Sum-rule bounds on the π polarizability of [3]dendralene

[3]Dendralene, C₆H₈, is the planar all-trans zigzag CH₂–CH–C(CH₂)–CH–CH₂, numbered 1 to 5 in that order, with C6 on C3. Its chain bonds lie in the yz plane at ±30° to +y, with the even atoms towards +z, and all its angles are 120°. Its bonds, and their symmetric copies, are C1–C2 = 1.35, C2–C3 = 1.50, C3–C6 = 1.36 and C–H = 1.09 Å. Ĥ is the Coulomb Hamiltonian of 6 π electrons (38 more are frozen) in 6 orbitals: π₁² π₂² π₃² of Hartree–Fock (RHF) in cc-pVDZ, and the 3 virtual π combinations closest to the STO-3G space. Its rounded integrals define a finite-basis problem, not the continuum one. Energies are in Eh, with totals counted from E(RHF) = −231.798 Eh. The Fock levels are π₁ −0.464 (33% on C3), π₂ −0.372, π₃ −0.296 (36% on C6), π₄ 0.195 (34% on C6), π₅ 0.284 and π₆ 0.417 (35% on C3). Percentages are uncertified weights of orbitals on atoms and, below, of vectors in excitations i → a of the RHF determinant (only the largest are listed).

ψ is the lowest of 95 ¹A₁ states (in C₂v). An excited state n, at ω above it, has strength s = |⟨n|Y|ψ⟩|², where Y sums the electrons' coordinates. Bound α_yy = 2Σs/ω, and likewise α_zz, in atomic units, from the sums m_k = Σsωᵏ, which are expectation values in ψ, and a sharp floor under ω. Bounds are rounded outwards. Widths are taken from the printed bounds; other table entries, intermediate steps and diagnostics use unrounded values.

Y takes ψ into 80 excited ¹B₂ states, as 45% π₂ → π₄ and 43% π₃ → π₅. The lowest (21% π₂ → π₄) has ω ≥ Δ = 0.315. Both ψ and Δ come from an untimed diagonalization, and are then verified. The sums are m₀ = 4.07928, m₁ = 1.72462, m₂ = 0.738229 and m₃ = 0.323128. Putting every ω at Δ gives Unsöld's α_yy ≤ 2m₀/Δ = 8.1586/0.315 ≈ 26.0. The mean is a₁ = m₁/m₀ = 0.42278, so by convexity α_yy ≥ 8.1586/0.42278 ≈ 19.29. With the variance b₁² = m₂/m₀ − a₁² ≈ 0.00223, the worst case is a 2×2 matrix with elements a₁, b₁ and a* that has one level at Δ. That needs a* = 0.315 + 0.00223/(0.42278 − 0.315) ≈ 0.3357, so α_yy ≤ 8.1586/(0.42278 − 0.00223/0.3357) ≈ 19.61. From m₃ the true element is a₂ ≈ 0.7881, and 8.1586/(0.42278 − 0.00223/0.7881) ≈ 19.427 is a lower bound again. In general the sums through m_2k fix k Lanczos steps, and α_yy = 2m₀/(a₁ − b₁²/(a₂ − b₂²/…)). As the derivatives of 1/ω alternate in sign, this is too low when cut off after a_k (Gauss), and too high when closed by the a* that puts a pole at Δ (Radau):
k | a_k | b_k | a* | α_yy ≥ | ≤ | width/middle
1 | 0.4228 | 0.04724 | 0.3357 | 19.29 | 19.61 | 1.6%
2 | 0.7881 | 0.2343 | 0.4364 | 19.427 | 19.453 | 0.13%
3 | 1.089 | 0.3692 | 0.5237 | 19.4367 | 19.4398 | 0.016%

The 3 steps take 0.3 ms. At k = 2, Gauss puts the rounded strengths 4.014 at 0.417 and 0.065 at 0.794, and Radau 0.159 at 0.315, 3.889 at 0.423 and 0.031 at 0.909. The uncertified spectrum's main lines are 3.90 at 0.414 (48% π₂ → π₄) and 0.114 at 0.571 (43% π₂ → π₆). Radau's pole at Δ gives 5.2% of its bound, but the real level only 0.15% of α_yy. The upper side has 58% of the unrounded slack. The oscillator strengths sum to 2m₁ = 3.45, against 6 active electrons.

Z takes ψ into 94 excited ¹A₁ states, as 29% π₃ → π₆, 28% π₁ → π₄ and 19% π₃ → π₄. The lowest (29% π₃² → π₄²) has ω ≥ Δ = 0.332. Here m₀ = 2.985, so α_zz ≤ 5.969/0.332 ≈ 18.0, and then:
k | a_k | b_k | a* | α_zz ≥ | ≤ | width/middle
1 | 0.5023 | 0.08707 | 0.3765 | 11.88 | 12.38 | 4.1%
2 | 0.5597 | 0.2650 | 0.7153 | 12.212 | 12.285 | 0.60%
3 | 0.9306 | 0.2773 | 0.6891 | 12.2654 | 12.2741 | 0.071%

By each table's last row, the difference α_yy − α_zz lies in [7.1626, 7.1744], and its sign is settled at k = 1. At a frequency ν < 0.315, 2/ω becomes 1/(ω − ν) + 1/(ω + ν). At k = 3, the ν² coefficient of α_yy lies in [111.55, 111.84], and α_yy(ν) in:
ν | k = 1 | k = 2 | k = 3
0.095 | [20.32, 20.77] | [20.485, 20.529] | [20.4989, 20.5052]
0.19 | [24.1, 25.5] | [24.49, 24.67] | [24.526, 24.561]
0.28 | [34.3, 45.6] | [35.3, 37.6] | [35.44, 36.04]

Changing C3–C6 from 1.36 Å, with new orbitals:
C3–C6 | Δ | m₀ | a₁ | b₁ | α_yy at k = 1 | at k = 3
1.20 Å | 0.375 | 3.868 | 0.4365 | 0.0394 | [17.72, 17.89] | [17.7964, 17.7975]
1.50 Å | 0.273 | 4.267 | 0.4116 | 0.0542 | [20.73, 21.25] | [20.9576, 20.9632]
1.60 Å | 0.249 | 4.398 | 0.4043 | 0.0586 | [21.75, 22.46] | [22.0491, 22.0569]

So α_yy rises at each step from 1.20 Å to 1.60 Å.